Frustration among twelve commuting Pauli strings on five qubits

Each site has a spin ½ with Pauli matrices X, Y, Z, and a string is a product of these. Using the relations among its commuting terms, find the lowest eigenvalue E₀ of
  (a) H = −Y₁Y₂ + Y₁Y₃ − Y₂Y₃ − Z₄Z₅ − Y₃X₄Y₅ + Y₃Y₄X₅ + X₁Z₂Z₃Z₄ − Z₁X₂Z₃Z₄ − Z₁Z₂X₃Z₄ − Z₁Z₂X₃Z₅ + Y₁Y₂Z₄Z₅ + Y₂Y₃Z₄Z₅
  (b) H = X₁Y₂ + 2X₁Y₃ − 2Y₂Y₃ − 2Z₄Y₅ − 3X₁Y₄Z₅ − 2Y₂Y₄Z₅ − 2Y₂X₄X₅ + 2Y₃Y₄Z₅ − 3Z₁Z₂X₃Z₄ − 3Y₁X₂X₃Z₄ + 3Y₁Z₂Z₃Y₅ − 3Y₂Y₃Z₄Y₅
  (c) H = −X₁Y₂ + 2X₁Y₃ − 2Y₂Y₃ − Z₄Z₅ − X₁X₄Y₅ − Y₂X₄Y₅ − 2Y₃Y₄X₅ − 2Y₃X₄Y₅ − 2Y₁X₂X₃Z₄ − 2Z₁X₂Z₃Z₄ − 2Y₁Z₂Z₃Z₄ − Z₁Z₂X₃Z₅
  (d) H = 3Y₁X₂ − 3Y₁Y₃ − 2X₂Y₃ − 3Z₄Z₅ − 4Y₁Y₄X₅ − 3Y₁X₄Y₅ + 3X₂Y₄X₅ − 4X₂X₄Y₅ + 5Y₃Y₄X₅ − 2X₁Z₂Z₃Z₄ − 5Z₁Z₂X₃Z₄ − 2Z₁Z₂X₃Z₅

(a) Give each string the sign that H favours: g₁ = Y₁Y₂, g₂ = −Y₁Y₃, g₃ = Y₂Y₃, g₄ = Z₄Z₅, g₅ = Y₃X₄Y₅, g₆ = −Y₃Y₄X₅, g₇ = −X₁Z₂Z₃Z₄, g₈ = Z₁X₂Z₃Z₄, g₉ = Z₁Z₂X₃Z₄, g₁₀ = Z₁Z₂X₃Z₅, g₁₁ = −Y₁Y₂Z₄Z₅, g₁₂ = −Y₂Y₃Z₄Z₅. With the projectors uₖ = (1 − gₖ)/2,
  H = −12 + 2u₁ + 2u₂ + 2u₃ + 2u₄ + 2u₅ + 2u₆ + 2u₇ + 2u₈ + 2u₉ + 2u₁₀ + 2u₁₁ + 2u₁₂.

Where a product is −1, at least one factor is −1. Among the frustrated products are
  g₁g₂g₃ = (−Y₂Y₃)(Y₂Y₃) = −1, so u₁ + u₂ + u₃ ≥ 1
  g₄g₅g₆ = (Y₃Y₄X₅)(−Y₃Y₄X₅) = −1, so u₄ + u₅ + u₆ ≥ 1
  g₈g₁₀g₁₂ = (Y₂Y₃Z₄Z₅)(−Y₂Y₃Z₄Z₅) = −1, so u₈ + u₁₀ + u₁₂ ≥ 1
With weights 2, 2 and 2 they add up to 2u₁ + 2u₂ + 2u₃ + 2u₄ + 2u₅ + 2u₆ + 2u₈ + 2u₁₀ + 2u₁₂ ≥ 6. No coefficient exceeds H's, so E₀ ≥ −12 + 6 = −6.

The strings g₁, g₂, g₄, g₅ and g₇ are independent, so some state has g₁ = −1, g₂ = g₄ = g₅ = g₇ = 1. In it
  g₃ = −g₁g₂ = 1
  g₆ = −g₄g₅ = −1
  g₈ = −g₁g₇ = 1
  g₉ = g₂g₇ = 1
  g₁₀ = g₂g₄g₇ = 1
  g₁₁ = −g₁g₄ = 1
  g₁₂ = g₁g₂g₄ = −1
It pays for g₁, g₆ and g₁₂, and has energy −12 + 2 + 2 + 2 = −6. The bounds meet, so E₀ = −6.

(b) Let g₁ = −X₁Y₂, g₂ = −X₁Y₃, g₃ = Y₂Y₃, g₄ = Z₄Y₅, g₅ = X₁Y₄Z₅, g₆ = Y₂Y₄Z₅, g₇ = Y₂X₄X₅, g₈ = −Y₃Y₄Z₅, g₉ = Z₁Z₂X₃Z₄, g₁₀ = Y₁X₂X₃Z₄, g₁₁ = −Y₁Z₂Z₃Y₅, g₁₂ = Y₂Y₃Z₄Y₅. Then
  H = −28 + 2u₁ + 4u₂ + 4u₃ + 4u₄ + 6u₅ + 4u₆ + 4u₇ + 4u₈ + 6u₉ + 6u₁₀ + 6u₁₁ + 6u₁₂.

Among the frustrated products are
  g₁g₉g₁₀ = (−Y₁X₂X₃Z₄)(Y₁X₂X₃Z₄) = −1, so u₁ + u₉ + u₁₀ ≥ 1
  g₇g₈g₁₂ = (−Y₂Y₃Z₄Y₅)(Y₂Y₃Z₄Y₅) = −1, so u₇ + u₈ + u₁₂ ≥ 1
  g₂g₃g₅g₆ = (−X₁Y₂)(X₁Y₄Z₅)(Y₂Y₄Z₅) = (−Y₂Y₄Z₅)(Y₂Y₄Z₅) = −1, so u₂ + u₃ + u₅ + u₆ ≥ 1
With weights 2, 4 and 4 they add up to 2u₁ + 4u₂ + 4u₃ + 4u₅ + 4u₆ + 4u₇ + 4u₈ + 2u₉ + 2u₁₀ + 4u₁₂ ≥ 10, so E₀ ≥ −28 + 10 = −18.

The strings g₁, g₂, g₄, g₅ and g₉ are independent, so some state has g₁ = g₂ = −1, g₄ = g₅ = g₉ = 1. In it
  g₃ = g₁g₂ = 1
  g₆ = −g₁g₅ = 1
  g₇ = −g₁g₄g₅ = 1
  g₈ = g₂g₅ = −1
  g₁₀ = −g₁g₉ = 1
  g₁₁ = −g₂g₄g₉ = 1
  g₁₂ = g₁g₂g₄ = 1
It pays for g₁, g₂ and g₈, and has energy −28 + 2 + 4 + 4 = −18. The bounds meet, so E₀ = −18.

(c) Let g₁ = X₁Y₂, g₂ = −X₁Y₃, g₃ = Y₂Y₃, g₄ = Z₄Z₅, g₅ = X₁X₄Y₅, g₆ = Y₂X₄Y₅, g₇ = Y₃Y₄X₅, g₈ = Y₃X₄Y₅, g₉ = Y₁X₂X₃Z₄, g₁₀ = Z₁X₂Z₃Z₄, g₁₁ = Y₁Z₂Z₃Z₄, g₁₂ = Z₁Z₂X₃Z₅. Then
  H = −19 + 2u₁ + 4u₂ + 4u₃ + 2u₄ + 2u₅ + 2u₆ + 4u₇ + 4u₈ + 4u₉ + 4u₁₀ + 4u₁₁ + 2u₁₂.

Among the frustrated products are
  g₁g₂g₃ = (−Y₂Y₃)(Y₂Y₃) = −1, so u₁ + u₂ + u₃ ≥ 1
  g₁g₁₀g₁₁ = (−Y₁Z₂Z₃Z₄)(Y₁Z₂Z₃Z₄) = −1, so u₁ + u₁₀ + u₁₁ ≥ 1
  g₂g₅g₈ = (−Y₃X₄Y₅)(Y₃X₄Y₅) = −1, so u₂ + u₅ + u₈ ≥ 1
  g₂g₉g₁₀ = (−Z₁X₂Z₃Z₄)(Z₁X₂Z₃Z₄) = −1, so u₂ + u₉ + u₁₀ ≥ 1
  g₃g₉g₁₁ = (−Y₁Z₂Z₃Z₄)(Y₁Z₂Z₃Z₄) = −1, so u₃ + u₉ + u₁₁ ≥ 1
With weights 1, 1, 2, 1 and 3 they add up to 2u₁ + 4u₂ + 4u₃ + 2u₅ + 2u₈ + 4u₉ + 2u₁₀ + 4u₁₁ ≥ 8, so E₀ ≥ −19 + 8 = −11.

The strings g₁, g₂, g₄, g₅ and g₉ are independent, so some state has g₁ = g₄ = g₅ = g₉ = 1, g₂ = −1. In it
  g₃ = −g₁g₂ = 1
  g₆ = g₁g₅ = 1
  g₇ = −g₂g₄g₅ = 1
  g₈ = −g₂g₅ = 1
  g₁₀ = −g₂g₉ = 1
  g₁₁ = g₁g₂g₉ = −1
  g₁₂ = g₁g₄g₉ = 1
It pays for g₂ and g₁₁, and has energy −19 + 4 + 4 = −11. The bounds meet, so E₀ = −11.

(d) Let g₁ = −Y₁X₂, g₂ = Y₁Y₃, g₃ = X₂Y₃, g₄ = Z₄Z₅, g₅ = Y₁Y₄X₅, g₆ = Y₁X₄Y₅, g₇ = −X₂Y₄X₅, g₈ = X₂X₄Y₅, g₉ = −Y₃Y₄X₅, g₁₀ = X₁Z₂Z₃Z₄, g₁₁ = Z₁Z₂X₃Z₄, g₁₂ = Z₁Z₂X₃Z₅. Then
  H = −39 + 6u₁ + 6u₂ + 4u₃ + 6u₄ + 8u₅ + 6u₆ + 6u₇ + 8u₈ + 10u₉ + 4u₁₀ + 10u₁₁ + 4u₁₂.

Among the frustrated products are
  g₁g₂g₃ = (−X₂Y₃)(X₂Y₃) = −1, so u₁ + u₂ + u₃ ≥ 1
  g₁g₆g₈ = (−X₂X₄Y₅)(X₂X₄Y₅) = −1, so u₁ + u₆ + u₈ ≥ 1
  g₂g₅g₉ = (Y₃Y₄X₅)(−Y₃Y₄X₅) = −1, so u₂ + u₅ + u₉ ≥ 1
  g₄g₇g₈ = (−X₂X₄Y₅)(X₂X₄Y₅) = −1, so u₄ + u₇ + u₈ ≥ 1
  g₅g₉g₁₀g₁₁ = (−Y₁Y₃)(X₁Z₂Z₃Z₄)(Z₁Z₂X₃Z₄) = (−Z₁Z₂X₃Z₄)(Z₁Z₂X₃Z₄) = −1, so u₅ + u₉ + u₁₀ + u₁₁ ≥ 1
With weights 4, 2, 2, 6 and 4 they add up to 6u₁ + 6u₂ + 4u₃ + 6u₄ + 6u₅ + 2u₆ + 6u₇ + 8u₈ + 6u₉ + 4u₁₀ + 4u₁₁ ≥ 18, so E₀ ≥ −39 + 18 = −21.

The strings g₁, g₂, g₄, g₅ and g₁₀ are independent, so some state has g₁ = g₄ = g₅ = 1, g₂ = g₁₀ = −1. In it
  g₃ = −g₁g₂ = 1
  g₆ = g₄g₅ = 1
  g₇ = g₁g₅ = 1
  g₈ = −g₁g₄g₅ = −1
  g₉ = −g₂g₅ = 1
  g₁₁ = g₂g₁₀ = 1
  g₁₂ = g₂g₄g₁₀ = 1
It pays for g₂, g₈ and g₁₀, and has energy −39 + 6 + 8 + 4 = −21. The bounds meet, so E₀ = −21.